The band edge of a layered potential

(a) A particle on the line has H = −d²/dx² + V (ħ²/2m = 1). V is periodic, and each period has layers of widths w = (1, 1) and heights h = (0, 2). Enclose the bottom E₀ of the spectrum.
(b) As in (a), with h = (0, 10).

Bounds are rounded outwards (lower ones down, upper ones up), the free gap is rounded down, and the rank-one test's sum is rounded up. Percentages come from the rounded numbers as printed.

(a) The bottom belongs to a periodic function, and H ≥ V + W′ − W² for any W. The mean of V is μ = 2/2 = 1, an upper bound. With W′ = μ − V, W passes the interfaces at 0, 1, 0 plus a constant, so centring it gives E₀ ≥ 1 − (1/2)² = 3/4 = 0.75.

On one period −d²/dx² ≥ Δ(1 − |1⟩⟨1|), with Δ ≤ 4π²/(Σw)², the free gap, and |1⟩ the normalized constant. By Cauchy–Schwarz, H ≥ E if E < Δ and Σw/(h + Δ − E) ≤ Σw/Δ. Here π² > 19/2 = Δ, and E = 179/200 passes the rank-one test: 200/1721 + 200/2121 ≤ 0.210507 ≤ 4/19. So E₀ ≥ 179/200 = 0.895.

For an upper bound let g be periodic with mean zero and g″ = V − μ, so that ∫Vg = −∫g′². At depth t in each layer, the first-order correction is
  g = t/2 − t²/2: ∫g′² = 1/12, ∫g² = 1/120
  g = t²/2 − t/2: ∫g′² = 1/12, ∫g² = 1/120
In all ∫g′² = 1/6, ∫g² = 1/60 and ∫(V − μ)g² = 0. So 1 + g gives E₀ ≤ 1 + (−1/6)/(2 + 1/60) = 111/121 < 0.917356.

So 0.895000 ≤ E₀ ≤ 0.917356, a gap of 27% of the depth below V's mean (0.0827). Numerically (uncertified) E₀ ≈ 0.9173175. On the same scale the lower bounds 0.750000 and 0.895000 miss it by 202% and 27%, and the upper bounds 1.000000 and 0.917356 by 100% and 0.047%.

(b) The mean of V is μ = 10/2 = 5, an upper bound. With W′ = μ − V, W passes the interfaces at 0, 5, 0 plus a constant, so centring it gives E₀ ≥ 5 − (5/2)² = −5/4 = −1.25, no better than min V.

Here π² > 19/2 = Δ, and E = 14/5 passes the rank-one test: 10/67 + 10/167 ≤ 0.2092 ≤ 4/19. So E₀ ≥ 14/5 = 2.8.

At depth t in each layer, the first-order correction is
  g = 5t/2 − 5t²/2: ∫g′² = 25/12, ∫g² = 5/24
  g = 5t²/2 − 5t/2: ∫g′² = 25/12, ∫g² = 5/24
In all ∫g′² = 25/6, ∫g² = 5/12 and ∫(V − μ)g² = 0. So 1 + (4/5)g gives E₀ ≤ 5 + (−4)/(2 + 4/15) = 55/17 < 3.236.

So 2.800 ≤ E₀ ≤ 3.236, a gap of 24% of the depth below V's mean (1.78). Numerically (uncertified) E₀ ≈ 3.2173. On the same scale the lower bounds −1.250 and 2.800 miss it by 251% and 23%, and the upper bounds 5.000 and 3.236 by 100% and 1.1%.